Counting the bound states of an algebraically screened charge

In the continuum in three dimensions, H = −½∇² + V(r) in atomic units, with V(r) = −1/(r(1 + 0.01r)³). For E = 0, −0.008 and −0.04, limit the number N(ℓ) of levels below E with angular momentum ℓ, and the total Σ(2ℓ + 1)N(ℓ).

Limits and their constants are rounded outwards to the digits shown (lower ones down, upper ones up), before being turned into whole counts. The tables' limits and the percentages come from the printed numbers.

In t = ln r, N(ℓ) counts the levels of −d²/dt² − q below −λ², where λ = ℓ + ½ and q = r²(E − V)/0.5. At E = 0, q = 2r/(1 + 0.01r)³, which peaks at r ≈ 50. As q ≤ 29.63 ≤ 5.5², only ℓ ≤ 4 can count (Hardy). Each nodal interval needs its own share of ∫q₊^p dt, where q₊ = max(q, 0) (Bargmann for p = 1, otherwise Glaser–Martin–Grosse–Thirring):
∫q₊ dt = 100, times 1/2, gives N ≤ 50.00/λ
∫q₊² dt = 2000, times 3/16, gives N ≤ 375.0/λ³
∫q₊⁴ dt = 40000000/33 ≈ 1212100, times 945/8192, gives N ≤ 139900/λ⁷
∫√q₊ dt = 20√2 ≈ 28.284, times 2/π, gives N ≤ 18.01, as V is monotonic (Calogero–Cohn)
Solvable wells in t, with y ∝ r^b, give both limits. Pöschl and Teller's c + Ay/(1 + y)² has ⌈(√(A + b²/4) − 2√(λ² − c))/b − ½⌉ levels. A negative count means none. Interval arithmetic proves:
(a) Aimed at ℓ = 3, y = r/46 allows q ≥ −7.29 + 144y/(1 + y)², so N ≥ ⌈11.510 − 2√(λ² + 7.29)⌉.
(b) Aimed at ℓ = 0, y = (r/39)^(5/4) allows q ≥ −0.49 + 112y/(1 + y)², so N ≥ ⌈7.981 − 8√(λ² + 0.49)/5⌉.
(c) Aimed at ℓ = 3, y = (r/47)^(5/4) allows q ≤ 3.25 + 108y/(1 + y)², so N ≤ ⌈7.829 − 8√(λ² − 3.25)/5⌉ for λ² > 3.25.
(d) Aimed at ℓ = 0, y = (r/34)^(5/4) allows q ≤ 0.15 + 168y/(1 + y)², so N ≤ ⌈9.882 − 8√(λ² − 0.15)/5⌉.
The table has the three integral limits that depend on λ, which are to be rounded down, and the lettered ones, which are to be rounded up. Then come the range that all the limits prove, Calogero and Cohn's included, and the true N from a validated node count.
ℓ | p=1 | p=2 | p=4 | (a) | (b) | (c) | (d) | proved | N
0 | 100 | 3000 | 18000000 | 6.01 | 6.60 | none | 9.38 | 7–10 | 8
1 | 33.4 | 112 | 8190 | 5.33 | 5.33 | none | 7.57 | 6–8 | 7
2 | 20.0 | 24.0 | 230 | 4.15 | 3.82 | 5.06 | 5.94 | 5–6 | 5
3 | 14.3 | 8.75 | 21.8 | 2.66 | 2.27 | 3.03 | 4.32 | 3–4 | 3
4 | 11.2 | 4.12 | 3.75 | 1.01 | 0.69 | 1.24 | 2.71 | 2 | 2
The total, 93, is bracketed by 7 + 18 + 25 + 21 + 18 = 89 and 10 + 24 + 30 + 28 + 18 = 110. For ℓ ≤ 4, Bargmann alone allows 496, and all the integrals 245. Numerically, as λ rises from ½, N drops at λ ≈ 0.979, 1.600, 2.210, 2.811, 3.406, 3.996, 4.581 and 5.161. These have Σλ ≈ 24.744 and Σλ³ ≈ 374.96, which are 49% and 99.99% of their Lieb–Thirring limits, 50.00 and 375.0.

At E = −0.008, q = 2r/(1 + 0.01r)³ − 0.016r², which peaks at r ≈ 19 and vanishes at 42.9. As q ≤ 16.78 ≤ 4.5², only ℓ ≤ 3 can count. The integrals are about 36.306, 412.27, 80362 and 13.658, so N ≤ 18.16/λ, 77.31/λ³, 9271/λ⁷ and 8.70.
Morse's c + A(2y − y²) has ⌈(√A − √(λ² − c))/|b| − ½⌉ levels.
(a) Aimed at ℓ = 0, y = r/19 allows q ≥ 16(2y − y²), so N ≥ ⌈3.500 − λ⌉.
(b) Aimed at ℓ = 0, y = (r/18)^(3/4) allows q ≤ 17(2y − y²), so N ≤ ⌈4.998 − 4λ/3⌉.
ℓ | p=1 | p=2 | p=4 | (a) | (b) | proved | N
0 | 36.4 | 619 | 1190000 | 3.00 | 4.34 | 3–5 | 4
1 | 12.2 | 22.91 | 543 | 2.00 | 2.998 | 2–3 | 3
2 | 7.27 | 4.95 | 15.2 | 1.00 | 1.67 | 1–2 | 2
3 | 5.19 | 1.81 | 1.45 | 0.00 | 0.34 | 0–1 | 1
The total, 30, is bracketed by 3 + 6 + 5 = 14 and 5 + 9 + 10 + 7 = 31.

At E = −0.04, q = 2r/(1 + 0.01r)³ − 0.08r², which peaks at r ≈ 7.8 and vanishes at 16.0. As q ≤ 7.59 ≤ 3.5², only ℓ ≤ 2 can count. The integrals are about 15.444, 78.375, 3099.7 and 8.7692, so N ≤ 7.722/λ, 14.70/λ³, 357.6/λ⁷ and 5.59.
(a) Aimed at ℓ = 0, y = r/7.8 allows q ≥ 7.5(2y − y²), so N ≥ ⌈2.238 − λ⌉.
(b) Aimed at ℓ = 2, y = r/8.5 allows q ≤ 2 + 5.7(2y − y²), so N ≤ ⌈1.888 − √(λ² − 2)⌉ for λ² > 2.
(c) Aimed at ℓ = 0, y = r/12 allows q ≤ 0.12 + 11(2y − y²), so N ≤ ⌈2.817 − √(λ² − 0.12)⌉.
ℓ | p=1 | p=2 | p=4 | (a) | (b) | (c) | proved | N
0 | 15.5 | 118 | 45800 | 1.73 | none | 2.46 | 2–3 | 2
1 | 5.15 | 4.36 | 20.93 | 0.73 | 1.39 | 1.36 | 1–2 | 1
2 | 3.09 | 0.95 | 0.59 | −0.27 | −0.17 | 0.35 | 0 | 0
The total, 5, is bracketed by 2 + 3 = 5 and 3 + 6 = 9.